Weighted clusters for the spin-1/2 ring-exchange model on the line graph of the dice lattice, J = (1, 1, 1, 1), K = 0.05

Spins 1/2 sit on the infinite line graph of the dice lattice (a site on each of its bonds, with two sites joined if those bonds meet). Its 2D cell has six sites (A1 to A6), and A4(−1,1) is A4 shifted by (−1,1) cells. Each cell's 21 bonds form four symmetry classes:
class 1, J₁ = 1: A1–A4(−1,1), A1–A5(0,1), A2–A3(−1,1), A2–A6(−1,0), A3–A6(0,−1), A4–A5(1,0) (making triangles)
class 2, J₂ = 1: A1–A2, A1–A6, A2–A5, A3–A4, A3–A5, A4–A6 (making hexagons)
class 3, J₃ = 1: A1–A4, A1–A5, A2–A3, A2–A6, A3–A6, A4–A5 (making triangles)
class 4, J₄ = 1: A1–A3, A2–A4, A5–A6 (making dimers)
H = Σ J Sᵢ·Sⱼ + K Σ R counts each bond once, with K = 0.05 and ħ = 1. Each cell has a term R on the rings A1–A2–A3(−1,1)–A4(−1,1), A1–A5(0,1)–A3(0,1)–A6 and A2–A5–A4(−1,0)–A6(−1,0). It is the cyclic permutation of the four spins plus its inverse. Bound the ground-state energy per site, e.

Bounds are rounded outwards (lower ones down, upper ones up), and a tiny safety margin can shift even round values. Unless stated otherwise, gaps and percentages come from the printed numbers.

Let c₁, c₂, c₃, c₄ be the means of ⟨S·S⟩ over each class and r that of ⟨R⟩ over the rings. Then e = c₁ + c₂ + c₃ + 0.5 c₄ + 0.025 r. One bond has S·S = −3/4, 1/4 at total spin 0, 1, with levels −0.75, 0.25. R lies between −2 and 2. Term by term, e ≥ −(7/2) × 0.75 − (1/2) × 0.1 = −2.6750.

Any state bounds e from above. These repeat a unit along the given cell vectors, perhaps with commuting or disjoint gates on top, so that interval arithmetic can evaluate them on the infinite lattice.
optimized unit | repeated by | e ≤
six unentangled spins | (1,0) (0,1) | −0.2593
two 12-site clusters | (2,0) (0,2) | −0.4166
two 12-site clusters joined by eight 3-site gates | (2,0) (0,2) | −0.4584

For Anderson's cluster bound, spread one cell's total couplings, 6 for c₁, 6 for c₂, 6 for c₃, 3 for c₄ and 0.15 for r, over the matching terms in a cluster, to make an operator W. Averaged over its symmetry copies, ⟨W⟩ = 6e in the ground state, so e ≥ λ/6 for its lowest eigenvalue λ. The weights can be tuned, and other terms added with weights that cancel over equivalent places, since neither changes that average. These are five of 38 clusters tried with tuned weights, each the best trade-off of bound and simplicity in its size range, except IV, picked as a weaker contrast:
I, A1 with five of its seven neighbours and two further sites: A1, A3, A2, A6, A5(0,1), A4(−1,1), A3(0,1), A3(−1,1)
II, A1 with its seven neighbours and two further sites: A1, A3, A2, A6, A4, A5, A5(0,1), A4(−1,1), A3(0,1), A3(−1,1)
III, A1 with its seven neighbours and four further sites: A1, A3, A2, A6, A4, A5, A5(0,1), A4(−1,1), A3(0,1), A3(−1,1), A2(1,0), A6(−1,0)
IV, a square with eight of its ten neighbours: A1, A6, A3(0,1), A5(0,1), A2, A4, A2(0,1), A4(0,1), A3, A5, A1(0,1), A6(0,1)
V, A1 with its seven neighbours and six further sites: A1, A3, A2, A6, A4, A5, A5(0,1), A4(−1,1), A3(0,1), A3(−1,1), A2(1,0), A6(−1,0), A4(−1,0), A5(1,0)

The table has certified lower bounds on e, with the number of free weights in brackets. The gap is from a row's best bound to the best trial state's energy, relative to 0.4647, that state's depth below the infinite-temperature energy 0.00625.
cluster | sites | bonds by class | equal weights | tuned weights | added pair terms | added four-site terms | gap | seconds
I | 8 | 5+4+3+1 | −1.0925 | −0.7648 (4) | −0.7608 (6) | −0.7538 (12) | 64% | 0.2
II | 10 | 5+8+6+3 | −0.7752 | −0.5713 (9) | −0.5686 (15) | −0.5599 (116) | 22% | 2
III | 12 | 9+8+6+3 | −0.7177 | −0.5593 (11) | −0.5553 (23) | not run | 21% | 0.8
IV | 12 | 2+12+12+6 | −0.9760 | −0.8502 (6) | none free | −0.8493 (25) | 84% | 1
V | 14 | 11+10+6+3 | −0.8157 | −0.5524 (14) | −0.5499 (35) | not run | 20% | 6
On V, tuned weights close 74% of the gap from −0.8157 and added pair terms 0.70%. The 10 sites of II beat the 12 of IV by 0.2894.

Number the sites of III from 1 to 12. Each row's terms share its weight evenly.
for | terms | equal weight | mean in a ground state of that W | tuned weight
c₁ | 1–7, 1–8 | 4/3 | −0.082 | 1.9
c₁ | 3–10, 4–9 | 4/3 | −0.010 | 1.57
c₁ | 3–12, 4–11 | 4/3 | −0.203 | 1.334
c₁ | 7–8 | 2/3 | −0.306 | 0.439
c₁ | 9–11, 10–12 | 4/3 | −0.381 | 0.757
c₂ | 1–3, 1–4 | 1.5 | 0.104 | 3.024
c₂ | 2–5, 2–6 | 1.5 | 0.102 | 1.105
c₂ | 3–6, 4–5 | 1.5 | 0.162 | 1.874
c₂ | 7–9, 8–10 | 1.5 | −0.543 | −0.003
c₃ | 1–5, 1–6 | 2 | −0.151 | 2.178
c₃ | 2–3, 2–4 | 2 | −0.172 | 1.89
c₃ | 3–4 | 1 | −0.240 | 1.399
c₃ | 5–6 | 1 | −0.331 | 0.533
c₄ | 1–2 | 1 | −0.601 | 1.126
c₄ | 3–5, 4–6 | 2 | −0.514 | 1.874
r | 1–3–10–8, 1–7–9–4 | 0.15 | −0.604 | 0.15
Equal weights let c₂ be −0.543 on 7–9 but 0.162 on the equivalent 3–6. Tuning gives these two terms the weights −0.0015 and 0.94, and both means become −0.139 in a mixture of the tuned W's lowest states. For total Sᶻ = 0, 1, 2, 3, 4, W's lowest levels are −3.3556, −3.3556, −3.3556, −3.2666, −2.2740, and no other sector goes below the least of them. With these rounded weights, interval Cholesky factorization proves W ≥ −3.3557, so e ≥ −0.5593.

That optimum still tells apart operators that the lattice makes equivalent. Added terms equalize the sets (a), (b) and (c) in turn, each the best of up to four tried, using eight of the twelve further free weights.
set | added terms | mean just before its turn | weight
(a) | S·S on 1–11, 1–12 | 0.013 | 0.122
(a) | S·S on 3–7, 4–8 | 0.012 | 0.11
(a) | S·S on 5–9, 6–10 | −0.002 | 0.013
(a) | S·S on 7–10, 8–9 | −0.077 | −0.085
(a) | S·S on 7–11, 8–12 | −0.120 | −0.16
(b) | S·S on 2–9, 2–10 | −0.013 | −0.099
(b) | S·S on 3–11, 4–12 | 0.044 | 0.106
(b) | S·S on 5–8, 6–7 | 0.026 | −0.007
(c) | S·S on 2–7, 2–8 | 0.024 | −0.006
(c) | S·S on 5–10, 6–9 | 0.002 | −0.049
(c) | S·S on 5–12, 6–11 | 0.054 | 0.055
The 16 earlier weights are now 1.716, 1.566, 1.498, 0.378, 0.842, 2.846, 1.308, 1.923, −0.077, 2.046, 1.953, 1.369, 0.632, 1.069, 1.931, 0.15. With this rounding, W ≥ −3.3321, so e ≥ −0.5554, a gain of 0.0039. With unrounded weights, the three steps bring 83.7%, 10.7% and 5.6% of the gain. The table's −0.5553 comes from a separate certificate, with all 23 free weights tuned to seven decimals.

The best lower bound is the table's entry for V with added pair terms, whose certificate isn't printed. So −0.5499 ≤ e ≤ −0.4584, which is 0.1991 to 0.2906 below the unentangled state's −0.2593. Diagonalizing 18 sites with periods (1,1) (1,−2) gives an uncertified −0.5135.
uncertified mean | optimum of cluster V | best trial state | difference × coefficient in e
c₁ | −0.2241 | −0.1754 | 0.0487
c₂ | −0.1240 | −0.2227 | −0.0987
c₃ | −0.1213 | −0.0518 | 0.0695
c₄ | −0.1171 | 0.0054 | 0.0613
r | −0.8805 | −0.4524 | 0.0107
The last column adds up to 0.0915, which is cluster V's gap.

Retuning cluster III, without added terms, at other values of K gives these bounds, beside some of its uncertified means:
K | e ≥ | r
−0.55 | −0.9117 | 1.56
−0.35 | −0.7601 | 1.46
−0.15 | −0.6220 | 1.28
0.25 | −0.6862 | −1.37
0.45 | −0.8269 | −1.43
0.85 | −1.1167 | −1.46
Used as a trial state at another K, the original ground state has energy e + (0.5 r)(K − 0.05), which can't be below that row's bound. Since e ≤ −0.4584, K = 0.85 gives r ≥ (−1.1167 + 0.4584)/0.4 ≥ −1.646 and K = −0.35 gives r ≤ (−0.7601 + 0.4584)/(−0.2) ≤ 1.509.